Temple's inequality for Rydberg atoms with blockade on a graph of seven sites and 13 bonds

The bonds ⟨ij⟩ are 1–2, 1–3, 2–3, 2–4, 2–5, 3–4, 3–5, 3–6, 3–7, 4–5, 4–7, 5–7, 6–7. Each atom is 0 or 1 (excited, at energy δ), and bonded atoms are never both excited. Each allowed flip has amplitude −g. Enclose the lowest eigenvalue E₀ for
  (a) g = 1; δ = −4
  (b) g = 2 on sites 1, 3, 6 and 1 elsewhere; δ = −6 on site 3, 2 on sites 4, 5 and −4 elsewhere

Bounds on energies and overlaps are rounded outwards (lower ones down, upper ones up). Percentages come from the rounded numbers as printed.

(a) No off-diagonal element is positive, so by Perron–Frobenius some ground state is nonnegative and has every symmetry. Up to the site permutations (4 5) and (1 6)(2 7), the amplitudes (with their weights) are ψ₁ on 0000000 (1), ψ₂ on 1000000 (2), ψ₃ on 0100000 (2), ψ₄ on 0010000 (1), ψ₅ on 0001000 (2), ψ₆ on 1001000 (4), ψ₇ on 1000010 (1), ψ₈ on 1000001 (2), ψ₉ on 0100001 (1), ψ₁₀ on 1001010 (2). The weight w counts the configurations that share an amplitude. H is symmetric for the squared norm Σ wψ², and ⟨H⟩ = Σ wψ(Hψ)/Σ wψ². On the amplitudes, H acts as
  (Hψ)₁ = −2ψ₂ − 2ψ₃ − ψ₄ − 2ψ₅
  (Hψ)₂ = −ψ₁ − 4ψ₂ − 2ψ₆ − ψ₇ − ψ₈
  (Hψ)₃ = −ψ₁ − 4ψ₃ − ψ₈ − ψ₉
  (Hψ)₄ = −ψ₁ − 4ψ₄
  (Hψ)₅ = −ψ₁ − 4ψ₅ − 2ψ₆
  (Hψ)₆ = −ψ₂ − ψ₅ − 8ψ₆ − ψ₁₀
  (Hψ)₇ = −2ψ₂ − 8ψ₇ − 2ψ₁₀
  (Hψ)₈ = −ψ₂ − ψ₃ − 8ψ₈
  (Hψ)₉ = −2ψ₃ − 8ψ₉
  (Hψ)₁₀ = −2ψ₆ − ψ₇ − 12ψ₁₀

Delete row and column 10. What is left maps (1, 2, 1, 1, 1, 2, 3, 2, 2) to (−9, −18, −9, −5, −9, −19, −28, −19, −18), so none of its levels is below the smallest entry-by-entry ratio of the second vector to the first (Barta). By interlacing, the second level of these equations is at least β = −19/2. Then ⟨(H − E₀)(H − β)⟩ ≥ 0 gives E₀ ≥ ⟨H⟩ − σ²/(β − ⟨H⟩), for a state of variance σ² with ⟨H⟩ < β (Temple), while E₀ ≤ ⟨H⟩.

ψ = (0, 0, 0, 0, 0, 1, 2, 0, 0, 4) has Hψ = (0, −4, 0, 0, −2, −12, −24, 0, 0, −52), and
  ⟨ψ|ψ⟩ = 4 + 4 + 32 = 40
  ⟨ψ|Hψ⟩ = −48 − 48 − 416 = −512
  ⟨Hψ|Hψ⟩ = 32 + 8 + 576 + 576 + 5408 = 6600
So ⟨H⟩ = −512/40 = −64/5 = −12.8 and σ² = 6600/40 − (512/40)² = 1.16. In terms of the three sums, Temple's bound is (β⟨ψ|Hψ⟩ − ⟨Hψ|Hψ⟩)/(β⟨ψ|ψ⟩ − ⟨ψ|Hψ⟩), so E₀ ≥ [−(19/2)·(−512) − 6600]/[−(19/2)·40 + 512] = −434/33 ≥ −13.1516.

ψ = (0, 2, 0, 0, 1, 4, 7, 0, 0, 16) has Hψ = (−6, −23, 0, 0, −12, −51, −92, −2, 0, −207), and
  ⟨ψ|ψ⟩ = 8 + 2 + 64 + 49 + 512 = 635
  ⟨ψ|Hψ⟩ = −92 − 24 − 816 − 644 − 6624 = −8200
  ⟨Hψ|Hψ⟩ = 36 + 1058 + 288 + 10404 + 8464 + 8 + 85698 = 105956
So ⟨H⟩ = −8200/635 = −1640/127 ≤ −12.9133 and σ² = 105956/635 − (8200/635)² ≈ 0.1043. Then E₀ ≥ [−(19/2)·(−8200) − 105956]/[−(19/2)·635 + 8200] ≥ −12.9440. This state's squared overlap with the ground state is at least (β − ⟨H⟩)/(β − E₀) (Eckart), and so by the lower bound at least 0.991.

Hence −12.9440 ≤ E₀ ≤ −12.9133, a gap of 3.4% of the trial energy's depth below the best unsymmetrized configuration (at −12). Numerically (uncertified) E₀ ≈ −12.9238, so the lower bound has 66% of the slack.

(b) Now
  (Hψ)₁ = −4ψ₂ − 2ψ₃ − 2ψ₄ − 2ψ₅
  (Hψ)₂ = −2ψ₁ − 4ψ₂ − 2ψ₆ − 2ψ₇ − ψ₈
  (Hψ)₃ = −ψ₁ − 4ψ₃ − 2ψ₈ − ψ₉
  (Hψ)₄ = −2ψ₁ − 6ψ₄
  (Hψ)₅ = −ψ₁ + 2ψ₅ − 4ψ₆
  (Hψ)₆ = −ψ₂ − 2ψ₅ − 2ψ₆ − 2ψ₁₀
  (Hψ)₇ = −4ψ₂ − 8ψ₇ − 2ψ₁₀
  (Hψ)₈ = −ψ₂ − 2ψ₃ − 8ψ₈
  (Hψ)₉ = −2ψ₃ − 8ψ₉
  (Hψ)₁₀ = −4ψ₆ − ψ₇ − 6ψ₁₀

Delete row and column 2. What is left maps (1, 2, 1, 1, 1, 3, 3, 3, 2) to (−8, −18, −8, −3, −8, −28, −28, −28, −19), so β = −19/2.

ψ = (1, 2, 0, 0, 0, 1, 4, 1, 0, 1) has Hψ = (−8, −21, −3, −2, −5, −6, −42, −10, 0, −14), and
  ⟨ψ|ψ⟩ = 1 + 8 + 4 + 16 + 2 + 2 = 33
  ⟨ψ|Hψ⟩ = −8 − 84 − 24 − 168 − 20 − 28 = −332
  ⟨Hψ|Hψ⟩ = 64 + 882 + 18 + 4 + 50 + 144 + 1764 + 200 + 392 = 3518
So ⟨H⟩ = −332/33 ≤ −10.0606 and σ² = 3518/33 − (332/33)² ≈ 5.3903. Then E₀ ≥ [−(19/2)·(−332) − 3518]/[−(19/2)·33 + 332] = −728/37 ≥ −19.6757.

ψ = (3, 6, 2, 1, 1, 2, 13, 4, 1, 5) has Hψ = (−32, −64, −20, −12, −9, −22, −138, −42, −12, −51), and
  ⟨ψ|ψ⟩ = 9 + 72 + 8 + 1 + 2 + 16 + 169 + 32 + 1 + 50 = 360
  ⟨ψ|Hψ⟩ = −96 − 768 − 80 − 12 − 18 − 176 − 1794 − 336 − 12 − 510 = −3802
  ⟨Hψ|Hψ⟩ = 1024 + 8192 + 800 + 144 + 162 + 1936 + 19044 + 3528 + 144 + 5202 = 40176
So ⟨H⟩ = −3802/360 = −1901/180 ≤ −10.5611 and σ² = 40176/360 − (3802/360)² ≈ 0.0629. Then E₀ ≥ [−(19/2)·(−3802) − 40176]/[−(19/2)·360 + 3802] = −4057/382 ≥ −10.6205. This state's squared overlap with the ground state is at least 0.946.

Hence −10.6205 ≤ E₀ ≤ −10.5611, a gap of 2.3% of the trial energy's depth below the best unsymmetrized configuration (at −8). Numerically E₀ ≈ −10.5711, so the lower bound has 83% of the slack.